Free energy of a mixed-spin Heisenberg cluster on a ring of 9

Quantum spins a, c, e, g, i of size 1/2 and b, d, f, h of size 1 have H = ΣJ S·S′ = a·b + b·c + c·d + d·e + e·f + f·g + g·h + h·i + 2 a·i. With ħ and Boltzmann's constant 1, bound F = −T ln Z at T = 1.

Bounds are rounded outwards (lower ones down, upper ones up), and the gaps between them come from the printed numbers.

There are 2⁵ × 3⁴ = 2592 states. With X = S(S + 1) = 3/4 and 2, the means mₙ of Hⁿ over them are m₁ = 0, m₂ = ΣJ²XX′/3 = (8×(3/4)×2 + 4×(3/4)²)/3 = 19/4 and, with no triangles, m₃ = −ΣJ³XX′/6 = −(8×(3/4)×2 + 8×(3/4)²)/6 = −11/4. Exact integer traces give the next ones as 949/16, −835/8, 72775/64, −695891/192.

Adding angular momenta, a·b ≥ −1, 2 a·i ≥ −3/2, c·(b + d) ≥ −3/2, e·(d + f) ≥ −3/2, g·(f + h) ≥ −3/2 and h·i ≥ −1, so H ≥ −8. Parallel spins give the ceiling 9/2.

Z/2592 is the mean over the spectrum of φ(x) = exp(−x), whose derivatives alternate in sign. A Gauss, Radau or Lobatto rule replaces the spectrum by a few weighted nodes with the same first K moments. It fixes none, one or both of those two ends as nodes, and the others are the roots of an orthogonal polynomial. By Hermite's remainder it overestimates Z if it has a node at −8, and otherwise underestimates it.
K = 2: Radau gives (19/275) φ(−8) + (256/275) φ(19/32) ≈ 206.0 + 0.5, so F ≥ −13.191.
   Radau gives (81/100) φ(−19/18) + (19/100) φ(9/2) ≈ 2.3276 + 0.0021, so F ≤ −8.705.
K = 3: Lobatto gives 0.029137 φ(−8) + 0.8365 φ(−111/250) + 0.13434 φ(9/2) ≈ 86.86 + 1.30 + 0.001, so F ≥ −12.340.
   Gauss, from the roots of 76x² + 44x − 361, gives 0.434168 φ(−2.48806) + 0.5658 φ(1.909) ≈ 5.226 + 0.084, so F ≤ −9.529.
K = 4: Radau, from the roots of 16604x² − 8388x − 68181, gives 0.010068 φ(−8) + 0.53647 φ(−1.789) + 0.45346 φ(2.295) ≈ 30.01 + 3.21 + 0.05, so F ≥ −11.365.
   Radau, from the roots of 172x² + 416x − 483, gives 0.26783 φ(−3.2758) + 0.6636 φ(0.8572) + (167/2436) φ(9/2) ≈ 7.088 + 0.282 + 0.001, so F ≤ −9.857.
K = 5: Lobatto, from the roots of 19192x² + 24726x − 63525, gives 0.004939 φ(−8) + 0.3649 φ(−2.574) + 0.5778 φ(1.286) + 0.05239 φ(9/2) ≈ 14.72 + 4.79 + 0.16 + 0.0006, so F ≥ −10.840.
   Gauss, from the roots of 5344x³ + 8660x² − 61716x − 26439, gives 0.135599 φ(−4.12788) + 0.5896 φ(−0.4107) + 0.2748 φ(2.918) ≈ 8.413 + 0.889 + 0.015, so F ≤ −10.092.
K = 6: Radau, from the roots of x³ + 0.184413x² − 10.8232x + 0.949624, gives 0.0022401 φ(−8) + 0.20879 φ(−3.4252) + 0.57242 φ(0.08793) + 0.21655 φ(3.153) ≈ 6.68 + 6.42 + 0.52 + 0.01, so F ≥ −10.473.
   Radau, from the roots of x³ + 3.8994x² − 6.0370x − 11.347, gives 0.079929 φ(−4.6717) + 0.48067 φ(−1.219) + 0.40577 φ(1.992) + 0.033633 φ(9/2) ≈ 8.54 + 1.63 + 0.06 + 0.0004, so F ≤ −10.185.

Twenty traces took 5 s. Gaps are relative to −T ln 2592 − F, which is 2.40 at the last row's midpoint, and some odd K are skipped.
K | F ≥ | F ≤ | gap
6 | −10.473 | −10.185 | 12%
7 | −10.340 | −10.235 | 4.4%
8 | −10.283 | −10.251 | 1.3%
9 | −10.2660 | −10.2572 | 0.37%
10 | −10.2610 | −10.2588 | 0.092%
12 | −10.25946 | −10.25935 | 0.0046%
14 | −10.2593806 | −10.2593769 | 0.00015%
15 | −10.25937834 | −10.25937774 | 2.5×10⁻⁵%
For the lower bound at K = 6, the bond-by-bond floor −19/2 gives −10.689, and the floor −6.60 from a certified diagonalization gives −10.340.

The susceptibility has χT = tr M²e^(−H/T)/Z, with M = ΣSᶻ. The same rules bound that trace, on the spectrum weighted by M², and it is divided by the opposite bound on Z. The mean of M² over all states is ΣX/3 = 47/12, that of M²H is (2/9)ΣJXX′ = 35/12, and higher powers of H give 315/16, 82/3, 14849/64, 504725/1728. With K = 12:
T | F ≥ | F ≤ | χT ≥ | χT ≤
4 | −32.057 | −32.056 | 3.230 | 3.231
2 | −16.969 | −16.968 | 2.659 | 2.660
1 | −10.260 | −10.259 | 1.928 | 1.930
1/2 | −7.85 | −7.82 | 1.38 | 1.60
1/4 | −7.52 | −6.99 | 0.15 | 14.91